How much do the electrons of U⁶⁰⁺ repel?

U⁶⁰⁺ (germanium-like uranium) has 32 electrons and a fixed nucleus, with H = Σᵢ(−½∇ᵢ² − 92/rᵢ) + W (continuum, nonrelativistic, atomic units), where W sums 1/rᵢⱼ over 496 pairs. Bound ⟨W⟩ and ⟨Σ1/rᵢ⟩ in an exact ground state, of energy E.

Bounds are rounded outwards (lower ones down, upper ones up). The gap and percentages come from the printed numbers.

The Hartree–Fock determinant [Ar] 3d¹⁰ 4s² 4p² ³P gives E ≤ −22691. So for any number t, a lower bound L on H + tW gives, in the ground state, t⟨W⟩ ≥ L − E ≥ L + 22691. Smearing the 32 electrons to Gaussians of width s lowers their repulsion, and their difference from a screening charge (charges q shaped like exp(−r²/a²)) has a positive Coulomb energy. Dropping that square gives Onsager's inequality W ≥ Σᵢu(rᵢ) − D, with u(r) = maxₛ[Σq erf(r/√(a² + s²))/r − 1/(√(2π)s)] and D = ΣΣqq′/√(π(a² + a′²)). That leaves independent electrons, whose lowest levels we add up. At t = 0, (q, a) = (1.6, 0.016), (6, 0.044), (17.7, 0.12), (6.6, 0.25) gives D ≤ 3633.14 (the unrounded sum of self-energies near 63.8, 326, 1042, 69.5 and cross terms near 231, 264, 47.6, 938, 176, 475). At a few radii, with one term for each Gaussian and the smeared electron's self-energy last, adding the terms as rounded:

r | best s | u(r) | screened charge 92 − ru
0.01 | 0.011 | 85 + 147 + 165 + 30 − 36 = 391 | 88.1
0.02 | 0.014 | 65 + 138 + 164 + 30 − 28 = 369 | 84.6
0.05 | 0.023 | 31.6 + 101.5 + 154.8 + 29.3 − 17.3 = 299.9 | 77.0
0.1 | 0.038 | 16.0 + 59.1 + 130.8 + 28.0 − 10.5 = 223.4 | 69.7
0.2 | 0.069 | 8.0 + 30.0 + 84.9 + 23.9 − 5.8 = 141.0 | 63.8
0.5 | 0.21 | 3.20 + 11.99 + 35.28 + 12.80 − 1.90 = 61.37 | 61.3

Lower bounds on the filled levels of −½∇² − 92/r + u are 1s² −3856.16, 2s² −782.42, 2p⁶ −763.69, 3s² −289.07, 3p⁶ −280.11, 3d¹⁰ −263.44, 4s² −146.90, 4p² −142.78, so E ≥ −19331.86 − 3633.14 ≥ −22965. That gap, 274 or 1.2% of the upper bound's size, gets divided by t, so t can't be small, while a large t distorts the atom.

The ground state's kinetic energy is |E| (virial theorem), so rescaling it gives the sharper 2|E| − t⟨W⟩ ≤ 2√(|E||L|). As |E| − √(|E||L|) grows with |E| here, 22691 may stand for |E|. The table shows both versions.

t | L | ⟨W⟩, plain | ⟨W⟩, rescaled
−1 | −26450 | ≤ 3759 | ≤ 3616
−0.95 | −26266 | ≤ 3764 | ≤ 3626
−0.7 | −25357 | ≤ 3809 | ≤ 3703
−0.5 | −24651 | ≤ 3920 | ≤ 3839
−0.2 | −23625 | ≤ 4670 | ≤ 4623
0.2 | −22324 | ≥ 1835 | ≥ 1842
0.5 | −21399 | ≥ 2584 | ≥ 2621
0.7 | −20806 | ≥ 2692 | ≥ 2751
1 | −19954 | ≥ 2737 | ≥ 2824
1.5 | −18640 | ≥ 2700 | ≥ 2833
2 | −17471 | ≥ 2610 | ≥ 2780

At t = −1, the repulsion is gone, and L = −92²(2/2 + 8/8 + 18/18 + 4/32). Hence ⟨W⟩ ≤ 2(22691 − √(22691 × 26450))/(−1) ≤ 3616.

At t = 1.5, with u and D multiplied by 2.5, (q, a) = (1.8, 0.017), (6.5, 0.051), (16.7, 0.16), (6.8, 0.4) gives 2.5D ≤ 6973.53 (the unrounded sum of self-energies near 190, 826, 1738, 115 and cross terms near 614, 527, 86.2, 1823, 309, 744) and, per electron, the lower bounds 1s² −3435.65, 2s² −478.27, 2p⁶ −440.75, 3s² −89.18, 3p⁶ −74.82, 3d¹⁰ −47.92, 4s² −23.93, 4p² −19.83, so H + tW ≥ −11666.34 − 6973.53 ≥ −18640. Hence ⟨W⟩ ≥ 2(22691 − √(22691 × 18640))/1.5 ≥ 2833.

So 2833 ≤ ⟨W⟩ ≤ 3616, around the determinant's 3492. The width is 22% of that value and 2.9 times the energy gap, and rescaling removed 23% of the plain interval. The virial theorem also gives 92⟨Σ1/rᵢ⟩ = ⟨W⟩ + 2|E|, so ⟨Σ1/rᵢ⟩ is between (2833 + 45382)/92 ≥ 524.0 and (3616 + 45930)/92 ≤ 538.6. The determinant has 2 × 91.45 + 2 × 21.75 + 6 × 21.77 + 2 × 8.78 + 6 × 8.72 + 10 × 8.64 + 2 × 4.53 + 2 × 4.47 ≈ 531.3, subshell by subshell. The ratio of repulsion to nuclear attraction, ⟨W⟩/(⟨W⟩ + 2|E|), lies between 0.058 and 0.074.